The quantum defect of the 1s np series around a charge 2 with an inner muon

In atomic units and in the continuum, with a fixed centre, H = p₁²/414 + p₂²/2 − 2/r₁ − 2/r₂ + 1/r₁₂. Write its levels with L = 1 and odd parity as −414 + εₙ, for n = 2, 3, …, and bound εₙ.

Final and intermediate bounds are rounded outwards (lower ones down, upper ones up), with their coefficients rounded in the safe direction. Gaps come from the printed bounds.

1. Projection. Let P put particle 1 in e^(−414r), at −414. States orthogonal to P lie above −207/2 − 2 = −211/2 even without repulsion. As ⟨r₁²⟩ = 1/57132 ≤ 0.00419², Pr₁₂P ≤ √(r² + 0.00419²)P, with r = r₂. By Cauchy–Schwarz 1/r₁₂ ≥ P(Pr₁₂P)⁻¹P, so the εₙ lie above the p levels of V = −2/r + 1/√(r² + 0.00419²).

2. Tangents. With y = r/0.00419, the repulsion is 0.00419f(y)/r², where f = y²/√(1 + y²). Its slope y(y² + 2)/(1 + y²)^(3/2) rises until y = √2 and then stays above 1, so f lies above its tangents of slope at most 1, whose coefficients are rounded down here. Each gives a Coulomb potential with a 1/r² term, which is solved by lowering ℓ and n by some δ. The rows include the best of six tangents tried.
At y = 8/15, the line 0.836y − 0.196 gives V ≥ −1.164/r − 0.000822/r², δ = 1.5 − √(1.5² − 0.001644) ≤ 0.000549 and ε₂ ≥ −1.164²/(2·1.999451²) ≥ −0.169456.
At y = 3/4, the line 0.984y − 0.288 gives V ≥ −1.016/r − 0.00121/r², δ = 1.5 − √(1.5² − 0.00242) ≤ 0.000807 and ε₂ ≥ −1.016²/(2·1.999193²) ≥ −0.129137.
At y² = (√5 − 1)/2, the line y − 0.301 gives V ≥ −1/r − 0.00127/r², δ = 1.5 − √(1.5² − 0.00254) ≤ 0.000847 and ε₂ ≥ −1²/(2·1.999153²) ≥ −0.125106.

3. Trial states. The cloud of e^(−414r) has the potential 1/r − (414 + 1/r)e^(−828r) < 1/r. So outer orbitals of charge 1 give εₙ ≤ −1/(2n²), by min–max. In particular ε₂ ≤ −1/8 = −0.125.

Result: −0.125106 ≤ ε₂ ≤ −0.125. Relative to the fully screened binding energy, 1/8, the gaps are 35.6% (slope 0.836), 3.3% (slope 0.984) and 0.085% (slope 1). Higher up, with the best of these lines each time:
−0.055587 ≤ −1²/(2·2.999153²) ≤ ε₃ ≤ −1/18 ≤ −0.055555
−0.031264 ≤ −1²/(2·3.999153²) ≤ ε₄ ≤ −1/32 = −0.03125
−0.0138929 ≤ −1²/(2·5.999153²) ≤ ε₆ ≤ −1/72 ≤ −0.0138888
−0.00125011 ≤ −1²/(2·19.999153²) ≤ ε₂₀ ≤ −1/800 = −0.00125
Every member's quantum defect lies between 0 and 0.000847.

Second case. With a fixed centre, H = p₁²/414 + p₂²/2 − 3/r₁ − 3/r₂ + 1/r₁₂. Write its levels with L = 1 and odd parity as −1863/2 + εₙ, for n = 2, 3, …, and bound εₙ.

1. Projection. Let P put particle 1 in e^(−621r), at −1863/2. States orthogonal to P lie above −1863/8 − 9/2 = −1899/8 even without repulsion. As ⟨r₁²⟩ = 1/128547 ≤ 0.00279², Pr₁₂P ≤ √(r² + 0.00279²)P, with r = r₂. By Cauchy–Schwarz 1/r₁₂ ≥ P(Pr₁₂P)⁻¹P, so the εₙ lie above the p levels of V = −3/r + 1/√(r² + 0.00279²).

2. Tangents. With y = r/0.00279, the repulsion is 0.00279f(y)/r², where f = y²/√(1 + y²).
At y = 8/15, the line 0.836y − 0.196 gives V ≥ −2.164/r − 0.000547/r², δ = 1.5 − √(1.5² − 0.001094) ≤ 0.000365 and ε₂ ≥ −2.164²/(2·1.999635²) ≥ −0.585576.
At y = 3/4, the line 0.984y − 0.288 gives V ≥ −2.016/r − 0.000804/r², δ = 1.5 − √(1.5² − 0.001608) ≤ 0.000537 and ε₂ ≥ −2.016²/(2·1.999463²) ≥ −0.508305.
At y² = (√5 − 1)/2, the line y − 0.301 gives V ≥ −2/r − 0.000840/r², δ = 1.5 − √(1.5² − 0.00168) ≤ 0.000561 and ε₂ ≥ −2²/(2·1.999439²) ≥ −0.500281.

3. Trial states. The cloud of e^(−621r) has the potential 1/r − (621 + 1/r)e^(−1242r) < 1/r. So outer orbitals of charge 2 give εₙ ≤ −2/n², by min–max. In particular ε₂ ≤ −1/2 = −0.5.

Result: −0.500281 ≤ ε₂ ≤ −0.5. Relative to the fully screened binding energy, 1/2, the gaps are 17.1% (slope 0.836), 1.7% (slope 0.984) and 0.056% (slope 1). Higher up, with the best of these lines each time:
−0.222306 ≤ −2²/(2·2.999439²) ≤ ε₃ ≤ −2/9 ≤ −0.222222
−0.125036 ≤ −2²/(2·3.999439²) ≤ ε₄ ≤ −1/8 = −0.125
−0.055566 ≤ −2²/(2·5.999439²) ≤ ε₆ ≤ −1/18 ≤ −0.055555
−0.00500029 ≤ −2²/(2·19.999439²) ≤ ε₂₀ ≤ −1/200 = −0.005
Every member's quantum defect lies between 0 and 0.000561.

Third case. With a fixed centre, H = p₁²/414 + p₂²/2 − 4/r₁ − 4/r₂ + 1/r₁₂. Write its levels with L = 1 and odd parity as −1656 + εₙ, for n = 2, 3, …, and bound εₙ.

1. Projection. Let P put particle 1 in e^(−828r), at −1656. States orthogonal to P lie above −414 − 8 = −422 even without repulsion. As ⟨r₁²⟩ = 1/228528 ≤ 0.00210², Pr₁₂P ≤ √(r² + 0.00210²)P, with r = r₂. By Cauchy–Schwarz 1/r₁₂ ≥ P(Pr₁₂P)⁻¹P, so the εₙ lie above the p levels of V = −4/r + 1/√(r² + 0.00210²).

2. Tangents. With y = r/0.00210, the repulsion is 0.0021f(y)/r², where f = y²/√(1 + y²).
At y = 8/15, the line 0.836y − 0.196 gives V ≥ −3.164/r − 0.000412/r², δ = 1.5 − √(1.5² − 0.000824) ≤ 0.000275 and ε₂ ≥ −3.164²/(2·1.999725²) ≥ −1.251707.
At y = 3/4, the line 0.984y − 0.288 gives V ≥ −3.016/r − 0.000605/r², δ = 1.5 − √(1.5² − 0.00121) ≤ 0.000404 and ε₂ ≥ −3.016²/(2·1.999596²) ≥ −1.137492.
At y² = (√5 − 1)/2, the line y − 0.301 gives V ≥ −3/r − 0.000633/r², δ = 1.5 − √(1.5² − 0.001266) ≤ 0.000423 and ε₂ ≥ −3²/(2·1.999577²) ≥ −1.125477.

3. Trial states. The cloud of e^(−828r) has the potential 1/r − (828 + 1/r)e^(−1656r) < 1/r. So outer orbitals of charge 3 give εₙ ≤ −9/(2n²), by min–max. In particular ε₂ ≤ −9/8 = −1.125.

Result: −1.125477 ≤ ε₂ ≤ −1.125. Relative to the fully screened binding energy, 9/8, the gaps are 11.3% (slope 0.836), 1.1% (slope 0.984) and 0.042% (slope 1). Higher up, with the best of these lines each time:
−0.50015 ≤ −3²/(2·2.999577²) ≤ ε₃ ≤ −1/2 = −0.5
−0.281310 ≤ −3²/(2·3.999577²) ≤ ε₄ ≤ −9/32 = −0.28125
−0.125018 ≤ −3²/(2·5.999577²) ≤ ε₆ ≤ −1/8 = −0.125
−0.01125048 ≤ −3²/(2·19.999577²) ≤ ε₂₀ ≤ −9/800 = −0.01125
Every member's quantum defect lies between 0 and 0.000423.